Boundary terms in a cluster bound for the spinless t–V model on the biphenylene network at n = 1/2

Spinless fermions move on an infinite two-dimensional lattice with sites A, B, C, D, E and F in each cell. Each cell's bonds, with the far end's cell offset in brackets, are of four types:
  α (in hexagons): A–B, A–F, C–D, D–E
  β (in hexagons): B–C, E–F
  γ (between hexagons): D–A(1,0)
  δ (between hexagons): B–F(0,1), C–E(0,1)
Each site has three bonds.

  H = Σ_bonds [−t T_ij + V q_i q_j],

with T_ij = c†_i c_j + h.c. and q_i = n_i − ½. Here t = 1 and V = 2. There are n = 1/2 fermions per site, or 3 per cell, and e is the ground-state energy per site.

Take the cluster B00 C00 D00 E00 E01 F01 A10, with sites numbered 1 to 7 in that order. Sites are named by position, so B10 is site B of cell (1,0). Which equalities between the means of equivalent operators raise its lower bound on e most, starting from equal weights?

Bounds are rounded outwards (lower ones down, upper ones up). Gaps and percentages come from the printed numbers.

Averaging a ground state over the lattice's symmetries keeps its energy and gives equivalent terms equal means. The equivalent sites are A ~ D and B ~ C ~ E ~ F. So if a cluster operator h has the same total coefficient, for each type of term, as one cell of H, then 6e = ⟨h⟩, which is at least the lowest level λ of h over all sectors of particle number. Particle–hole symmetry makes a chemical potential unnecessary. A cluster's means refer to the lowest state of h, or to a mixture if there are several. The cluster has the bonds α 23 34, β 12 56, γ 37, δ 16 25. Equal weights give
  h = −2(T_23 + T_34) − (T_12 + T_16 + T_25 + T_37 + T_56) + 4(q_2 q_3 + q_3 q_4) + 2(q_1 q_2 + q_1 q_6 + q_2 q_5 + q_3 q_7 + q_5 q_6),
and e ≥ −1.2109. The largest sector has 35 states. Some of the means that should agree are (uncertified)
  T_23 0.442, T_34 0.696;
  q_2 q_3 −0.145, q_3 q_4 −0.202;
  T_12 0.334, T_56 0.504;
  q_1 q_2 −0.162, q_5 q_6 −0.185;
  T_16 0.504, T_25 0.334;
  q_1 q_6 −0.185, q_2 q_5 −0.162.

Upper bounds come from trial states. Uncorrelated sites, filled at random, have energy 0. A Hartree–Fock state in a doubled cell (densities that differ by up to 0.76 on equivalent sites) gives e ≤ −1.0657. Separate strips holding 17/18 of the bonds, in matrix-product states of bond dimension 50, give e ≤ −1.0344. A gap is the distance from a lower bound to −1.0657, relative to the energy 1.0657 gained over the uncorrelated sites.

If operators O₁ and O₂ are equivalent in the lattice, a multiple of O₁ − O₂ may be added to h, and the best one forces ⟨O₁⟩ = ⟨O₂⟩. For the five types of operator whose means disagree most, among simple ones on up to three orbitals, imposing just the most violated relation gives
  T_34 − T_23, with mean 0.254: e ≥ −1.2010;
  T_16 − T_25, with mean 0.170: e ≥ −1.2081;
  T_56 − T_12, with mean 0.170: e ≥ −1.2081;
  q_2 T_15 − q_6 T_15, with mean 0.071: e ≥ −1.2078;
  q_2 q_3 − q_3 q_4, with mean 0.057: e ≥ −1.1982.
Each step below makes such trials and keeps the best, reoptimizing all coefficients. An arrow is a translation, and ~ another symmetry.
step | O₁ | O₂ | their sites | ⟨O₁⟩, ⟨O₂⟩ before | both after | lower bound | its rise as a share of the starting gap
1 | q_2 q_3 | q_3 q_4 | C00 D00 ~ D00 E00 | −0.145, −0.202 | −0.176 | −1.1982 | 8.7%
2 | q_2 q_5 | q_1 q_6 | C00 E01 ~ B00 F01 | −0.146, −0.185 | −0.135 | −1.1858 | 8.5%
3 | q_1 q_2 | q_5 q_6 | B00 C00 ~ E01 F01 | −0.160, −0.209 | −0.154 | −1.1710 | 10%
4 | q_2 T_15 | q_6 T_15 | C00 B00 E01 ~ F01 B00 E01 | 0.034, −0.077 | −0.014 | −1.1630 | 5.5%
5 | q_1 q_5 | q_2 q_6 | B00 E01 ~ C00 F01 | 0.114, 0.093 | 0.097 | −1.1604 | 1.8%
6 | T_34 | T_23 | D00 E00 ~ C00 D00 | 0.551, 0.500 | 0.520 | −1.1579 | 1.7%
7 | q_4 q_7 | q_2 q_7 | E00 A10 ~ C00 A10 | 0.156, 0.135 | 0.138 | −1.1541 | 2.6%
8 | q_4 T_27 | q_2 T_47 | E00 C00 A10 ~ C00 E00 A10 | −0.010, −0.029 | −0.019 | −1.1519 | 1.5%
9 | T_16 | T_25 | B00 F01 ~ C00 E01 | 0.432, 0.379 | 0.377 | −1.1515 | 0.3%

At step 2 the largest mismatch, 0.259 between T_16 and T_25, would have gained 0.0070, against 0.0124 for the one kept. Steps 4, 5, 7 and 8 bring in operators that h did not contain. Rounded to three decimals, the final certificate adds to h
  −3.456(q_2 q_3 − q_3 q_4) + 3.332(q_2 q_5 − q_1 q_6) + 3.658(q_1 q_2 − q_5 q_6) + 0.732(q_2 T_15 − q_6 T_15) + 2.465(q_1 q_5 − q_2 q_6) + 1.75(T_34 − T_23) + 2.927(q_4 q_7 − q_2 q_7) + 1.066(q_4 T_27 − q_2 T_47) + 0.092(T_16 − T_25).
With 0, 1, 2, … fermions the lowest levels are about 4.50, −3.76, −6.71, −6.909, −6.909, −6.71, −3.76, 4.50. The proved minimum gives e ≥ −6.9086/6 ≥ −1.1515.

Optimizing the weights of H's terms imposes 6 relations and gives −1.1559. Whole families add to that:
family | more relations | lower bound | share of that gap closed
+ q_i q_j | 2 | −1.1489 | 7.8%
+ q_k T_ij | 5 | −1.1505 | 6.0%
+ the families on up to two orbitals together | 2 | −1.1489 | 7.8%
+ the families on up to three orbitals together | 7 | −1.1446 | 13%
The single families' largest mismatches at the optimized weights are q_1 q_5 0.121 against q_2 q_6 0.094; q_6 T_15 0.002 against q_2 T_15 −0.028.
The last row took <0.1 s from a warm start, and the nine chosen relations reach 90% of its gain over their starting point.

The gap 0.0789 of the best bound splits among the terms of H by the difference of their uncertified means:
term | coefficient per site | mean in the bound | in the best trial state | part of the gap
T_ij on α bonds | −2/3 | 0.52630 | 0.38647 | 0.093
q_i q_j on α bonds | 4/3 | −0.16499 | −0.17585 | −0.014
T_ij on β bonds | −1/3 | 0.39526 | 0.34699 | 0.016
q_i q_j on β bonds | 2/3 | −0.14997 | −0.17335 | −0.016
T_ij on γ bonds | −1/6 | 0.36973 | 0.36070 | 0.002
q_i q_j on γ bonds | 1/3 | −0.14573 | −0.16644 | −0.007
T_ij on δ bonds | −1/3 | 0.39529 | 0.33705 | 0.019
q_i q_j on δ bonds | 2/3 | −0.14998 | −0.17165 | −0.014

Result: −1.1446 ≤ e ≤ −1.0657, a gap of 7.4%. The lower bound comes from adding the families on up to three orbitals together, by a separate certificate that is not shown.